Bounds on the spin states of a linear σ bridge between a t₂g³ ion with an empty e_g orbital and an e_g¹ ion

The cluster has seven orbitals and six electrons, with model parameters in eV:
- ion A: orbitals xz, yz, xy and z² at ε = −4.6, with z² raised by 1.5; U = 4, J = 0.6
- ligand L: orbital z at ε = 0; no interaction
- ion B: orbitals z² and x²−y² at ε = 0.8, with x²−y² raised by 1; U = 4, J = 0.6
Each atom has Σ εᵢnᵢ + U Σ nᵢ↑nᵢ↓, plus Kanamori's (U − 5J/2)nᵢnⱼ − 2J Sᵢ·Sⱼ + J(c†ᵢ↑c†ᵢ↓cⱼ↓cⱼ↑ + h.c.) for each pair of its orbitals. The hopping −t Σσ (c†ᵢσ cⱼσ + h.c.) has t = 1.2 for A(z²)–L(z) and B(z²)–L(z).

E(S) is this finite model's lowest energy with total spin S, measured from −6.4 eV, the rounded minimum without hopping. Which spin is lowest, and how much of the Hilbert space does a proof need?

Bounds are rounded outwards (lower ones down, upper ones up, after a tiny safety margin that can shift even round values). Unless stated otherwise, differences and percentages come from the printed numbers.

Write n(s) for an atom with n electrons and spin s. The atomic multiplets used below are
- A: 3(3/2) at −7.2; 3(1/2) at −5.4; 4(2) at −3.7; 4(1) at −1.3; 5(3/2) at 5.6; 5(1/2) at 7.4
- L: 0 for any filling
- B: 0(0) at 0; 1(1/2) at 0.8; 2(0) at 5.434 and 7.766

Sort the states of spin S into classes by the multiplet on each atom. If a state's parts have lengths xₖ, then ⟨H⟩ ≥ Σ fₖxₖ² − 2Σ τₖₗxₖxₗ, where fₖ is class k's atomic energy and τₖₗ, for l < k, is the norm of the hopping between two classes. So this comparison matrix's lowest eigenvalue bounds E(S) from below. H also conserves the parity of the electron count in each of {A(z²), L(z), B(z²)}, A(xz), A(yz), A(xy) and B(x²−y²), so each parity sector can have its own matrix, and E(S) is at least the least of their bounds. Numerically a lowest state lies in (odd, odd, odd, odd, even) for S = 1 and 2. There the matrix has 18 classes for S = 1 and 11 classes for S = 2, of which the table lists the main ones.

class | A L B | f | τ to earlier rows, S = 1 | τ to earlier rows, S = 2 | x² at the bound, S = 2 | true weight
1 | 3(3/2) 2(0) 1(1/2) | 0 | – | – | 0.756 | 0.801
2 | 3(1/2) 2(0) 1(1/2) | 1.8 | – | no such state | – | –
3 | 4(2) 2(0) 0(0) | 2.7 | no such state | – | 0.032 | 0.016
4 | 4(2) 1(1/2) 1(1/2) | 3.5 | 1.34 to 1 | 1.34 to 1, 1.70 to 3 | 0.140 | 0.114
5 | 3(3/2) 1(1/2) 2(0) | 4.634 | 1.16 to 1 | 1.16 to 1 | 0.039 | 0.041
6 | 4(1) 2(0) 0(0) | 5.1 | – | no such state | – | –
7 | 4(1) 1(1/2) 1(1/2) | 5.9 | 1.04 to 1, 1.47 to 2, 1.70 to 6 | 1.04 to 1 | 0.019 | 0.020
8 | 3(1/2) 1(1/2) 2(0) | 6.434 | 1.16 to 2 | no such state | – | –
9 | 3(3/2) 1(1/2) 2(0) | 6.966 | 0.320 to 1 | 0.320 to 1 | 0.002 | 0.001
10 | 4(2) 0(0) 2(0) | 8.134 | no such state | 1.64 to 4, 1.20 to 5 | 0.009 | 0.005
11 | 4(1) 0(0) 2(0) | 10.534 | 1.20 to 5, 1.64 to 7, 1.20 to 8 | no such state | – | –
12 | 5(3/2) 1(1/2) 0(0) | 12 | 1.20 to 6 | 1.20 to 3 | 0.0004 | 0.0002
13 | 5(3/2) 0(0) 1(1/2) | 12.8 | 1.34 to 4, 1.04 to 7, 1.20 to 12 | 1.34 to 4, 1.04 to 7, 1.20 to 12 | 0.002 | 0.002
14 | 5(1/2) 0(0) 1(1/2) | 14.6 | 1.47 to 7 | no such state | – | –
the rest | … | … | … | … | 0.0004 | 0.0002

With their entries unrounded, the whole matrices' lowest eigenvalues are at least −0.932 and −1.021. Next, keep all states below a cut in f. Alone they give an upper bound. Keeping their coupling to the rest, whose own block is replaced by floors from its comparison matrix, gives a lower bound. For S = 2 the cuts keep 1, 9, 46, 101 and 140 of 140 states. The last row is a verified diagonalization, and the others took 1.9 s in all.

method | E(1) | E(2)
classes by charge alone | ≥ −1.506 | ≥ −1.528
classes by multiplet | ≥ −0.932 | ≥ −1.021
classes by multiplet and parity | ≥ −0.932 | ≥ −1.021
cut at 1 eV | [−0.932, 0.001] | [−1.021, 0.001]
cut at 3 eV | [−0.932, 0.001] | [−1.021, 0.001]
cut at 6 eV | [−0.931, −0.829] | [−0.939, −0.854]
cut at 10 eV | [−0.883, −0.840] | [−0.938, −0.907]
cut at 16 eV | [−0.883, −0.882] | [−0.938, −0.937]
all states | [−0.8827, −0.8826] | [−0.9376, −0.9375]

For S = 2 the multiplet bound in the sector shown misses the last row's upper end by 0.0835 eV, or 8.9% of |E(2)|, which measures the gain from hopping. Making the true state's couplings between classes all negative accounts for 1% of the unrounded slack; that part is interference around loops of classes. The ground state is a quintet, as the same diagonalization puts the spins not shown at or above 0.92 eV, and the triplet is 54.8 to 55.0 meV higher. Given its upper bound, the rows down to classes by multiplet already exclude the other spin shown.

With every hopping scaled, the bound by multiplet and parity and a numerical eigenvector give these brackets.

factor | E(1) | E(2) | width/|E(2)|
0.25 | [−0.06213, −0.06191] | [−0.06279, −0.06223] | 0.90%
0.5 | [−0.2442, −0.2408] | [−0.2534, −0.2455] | 3.2%
1.5 | [−2.011, −1.796] | [−2.207, −1.976] | 12%
2 | [−3.434, −2.931] | [−3.636, −3.245] | 12%